Stark shift of HSeBr at 30 kV/cm

Treat HSeBr as a rigid rotor with principal axes a, b and c, ignoring nuclear spin. Its calculated dipole (B3LYP/def2-TZVPPD) is 1.02 D along the a axis and 0.57 D along the b axis. With no angular momentum about the field, a state is a function of the field's direction n = (x, y, z) in the frame (a, b, c). In GHz, with its rounded rotational constants, a coupling of 0.5034 per D·kV/cm and L = −i n×∇ on the unit sphere,

H = 235.6 L_x² + 2.292 L_y² + 2.27 L_z² − 15.4x − 8.6y.

Bound its lowest eigenvalue E, and how well 30 kV/cm orients the dipole. All claims are about this model, not about experiment.

Bounds, including derived ones and any figure marked "at least", are rounded outwards (lower ones down, upper ones up), and the field term's minimum is rounded down. Gaps and percentages come from the printed bounds.

The field term alone gives E ≥ −17.6386. To use the kinetic energy, take Barta's bound E ≥ min Hψ/ψ with ψ = exp(k·n). The linear part of this local energy is (4.562k_x − 15.4)x + (237.87k_y − 8.6)y, when k_z = 0, and the rest is −235.6(n×k)_x² − 2.292(n×k)_y² − 2.27(n×k)_z². Cancelling the linear part, with k ≈ (3.38, 0.0362, 0), proves E ≥ −26.5, worse than before. The better choice k = (1.54, 0.035, 0) has

Hψ/ψ ≈ −8.3745x − 0.2746y − 0.0028x² + 0.2447xy − 5.3835y² − 5.7243z².

Add 5.725(x² + y² + z² − 1), which is zero, and complete the squares:

5.722(x + 0.02138y − 0.7318)² + 0.3389(y − 0.1409)² + 0.0006828z² − 8.7958.

Done in exact fractions, this gives E ≥ −8.796.

From above, k = (1.8, 0.036, 0) has |⟨n⟩| = coth 2|k| − 1/(2|k|) = 0.723770, with |k| = 1.80036, and energy (0.723770/1.80036)(2.281·1.8² + 118.935·0.036² − 15.4·1.8 − 8.6·0.036). Hence E ≤ −8.235.

For a convergent ladder, keep the spherical harmonics up to J, and within the rest replace the field term by its minimum, about −17.6386. That lowers H and leaves only shell J + 1 coupled; higher shells lie above 2.27(J + 2)(J + 3) − 17.6386. At J = 0 the coupled levels solve E = −15.4²/[3(−13.08 − E)] − 8.6²/[3(220.23 − E)], the rest of shell 1 lies at 220.25, and the bound is the least of all these.

J | lower | Ritz (upper) | gap/|E| | time
0 | −18 | 0 | 218% | 5 ms
1 | −11.3 | −6.9 | 53% | 5 ms
2 | −8.39 | −8.16 | 2.8% | 6 ms
3 | −8.2740 | −8.2686 | 0.065% | 6 ms
4 | −8.272257 | −8.272189 | 0.00082% | 8 ms
5 | −8.2722417 | −8.2722412 | 6.0×10⁻⁶% | 9 ms

So the exponentials miss E by 6.3% from below and 0.45% from above, and the ladder passes them at J = 2 and J = 3. Second-order perturbation theory, −(15.4²/4.562 + 8.6²/237.87)/3 = −17.43, is too low by at least 9.1. Harmonic libration about the field, with quanta 8.949 and 45.14, gives half their sum less 17.6386, or 9.406, too high by at least 17. Taken alone, the dipole along a gives [−8.2098, −8.2097] and the dipole along b gives [−0.10377, −0.10376]; their sum is too low by at least 0.041.

E is concave in the field, and its slope against the relative field is −√(15.4² + 8.6²)⟨cos⟩, for the angle between dipole and field. At 29.7 and 30.3 kV/cm it is at least −8.1596 and −8.38511, against at most −8.27224 midway. So (−8.1596 + 8.27224)/0.01 ≤ √(15.4² + 8.6²)⟨cos⟩ ≤ (−8.27224 + 8.38511)/0.01, and for HSeBr ⟨cos⟩ lies in [0.6385, 0.6400]. The last Ritz state has ⟨n⟩ = (0.724, 0.015, 0), uncertified, for a dipole along (0.873, 0.488, 0). The next eigenvalue of this H, 4.562 above E without a field, lies in [5.585824, 5.585853] by the last row's matrices, which is 13.8580 to 13.8581 above it.

Gaps and ratios use the printed bounds unless stated. Intermediate decimals and uncertified values are each rounded from full precision, but the libration estimate uses the printed ones. The comparisons with E use the table's best bounds, which are tighter than the worked exponentials'.